Zero-energy scattering off a soft barrier

(a) In three dimensions H = −∇² + V (ħ²/2m = 1), with V = 2 + 2r − 4r² for r < 1 and V = 0 beyond. The regular zero-energy solution with ℓ = 0 has the radial part 1 − a/r outside. Enclose a.
(b) As in (a), with V = 2 + 4r − 6r² in place of 2 + 2r − 4r².
(c) As in (a), with V = 2 + 6r − 8r² in place of 2 + 2r − 4r².

Bounds are rounded outwards (lower ones down, upper ones up). Gaps and percentages come from the rounded numbers as printed.

(a) Write that part as f. Then f + Kf = 1, where K takes each rⁿ in Vf to (n + 3 − rⁿ⁺²)/((n + 2)(n + 3)). K is positive for the product (f, g) = ∫Vfg r²dr, and a = (1, (1 + K)⁻¹1). The Born terms are mₖ = (1, Kᵏ1).

m₀ = (1, 1) = 2/3 + 1/2 − 4/5 = 11/30. As K ≥ 0, a ≤ 11/30 < 0.36667.

K1 = 2/3 − r²/3 − r³/6 + r⁴/5, so m₁ = (1, K1) = 4/9 + 1/3 − 2/3 − 1/6 + 1/5 + 2/15 − 4/45 = 17/90. Schwinger's a ≥ 2(1, g) − (g, (1 + K)g) with constant g gives a ≥ m₀²/(m₀ + m₁) = (11/30)²/(5/9) = 121/500 = 0.242.

m₂ = (K1, K1) = 8/27 + 2/9 − 8/15 − 2/9 + 94/315 + 7/30 − 1/6 − 71/900 + 83/2475 + 13/450 − 4/325 = 268297/2702700. The same step on m₀ − a = (1, K(1 + K)⁻¹1) gives a ≤ m₀ − m₁²/(m₁ + m₂) = 11/30 − (17/90)²/(778807/2702700) < 0.24285.

So 0.24200 ≤ a ≤ 0.24285, a gap of 0.35% of a itself. Numerically (uncertified) a ≈ 0.242806. On the same scale the lower bound misses it by 0.33%, and the upper bounds 0.36667 and 0.24285 by 51% and 0.018%. The partial sums of the Born series Σ(−1)ᵏmₖ are 0.367, 0.178 and 0.277.

(b) m₀ = (1, 1) = 2/3 + 1 − 6/5 = 7/15. As K ≥ 0, a ≤ 7/15 < 0.46667.

K1 = 5/6 − r²/3 − r³/3 + 3r⁴/10, so m₁ = (1, K1) = 5/9 + 5/6 − 17/15 − 1/3 + 19/105 + 2/5 − 1/5 = 191/630. Schwinger's a ≥ 2(1, g) − (g, (1 + K)g) with constant g gives a ≥ m₀²/(m₀ + m₁) = (7/15)²/(97/126) = 686/2425 > 0.28288.

m₂ = (K1, K1) = 25/54 + 25/36 − 19/18 − 5/9 + 1/3 + 7/9 − 133/405 − 47/225 − 13/1650 + 13/100 − 27/650 = 116239/579150. The same step on m₀ − a = (1, K(1 + K)⁻¹1) gives a ≤ m₀ − m₁²/(m₁ + m₂) = 7/15 − (191/630)²/(1021379/2027025) < 0.28426.

So 0.28288 ≤ a ≤ 0.28426, a gap of 0.49% of a itself. Numerically (uncertified) a ≈ 0.284168. On the same scale the lower bound misses it by 0.45%, and the upper bounds 0.46667 and 0.28426 by 64% and 0.032%. The partial sums of the Born series Σ(−1)ᵏmₖ are 0.467, 0.163 and 0.364.

(c) m₀ = (1, 1) = 2/3 + 3/2 − 8/5 = 17/30. As K ≥ 0, a ≤ 17/30 < 0.56667.

K1 = 1 − r²/3 − r³/2 + 2r⁴/5, so m₁ = (1, K1) = 2/3 + 3/2 − 26/15 − 1/2 + 1/15 + 4/5 − 16/45 = 4/9. Schwinger's a ≥ 2(1, g) − (g, (1 + K)g) with constant g gives a ≥ m₀²/(m₀ + m₁) = (17/30)²/(91/90) = 289/910 > 0.31758.

m₂ = (K1, K1) = 2/3 + 3/2 − 28/15 − 1 + 52/315 + 53/30 − 479/810 − 107/300 − 146/825 + 26/75 − 32/325 = 115121/324324. The same step on m₀ − a = (1, K(1 + K)⁻¹1) gives a ≤ m₀ − m₁²/(m₁ + m₂) = 17/30 − (4/9)²/(259265/324324) < 0.31957.

So 0.31758 ≤ a ≤ 0.31957, a gap of 0.62% of a itself. Numerically (uncertified) a ≈ 0.319424. On the same scale the lower bound misses it by 0.58%, and the upper bounds 0.56667 and 0.31957 by 77% and 0.046%. The partial sums of the Born series Σ(−1)ᵏmₖ are 0.567, 0.122 and 0.477.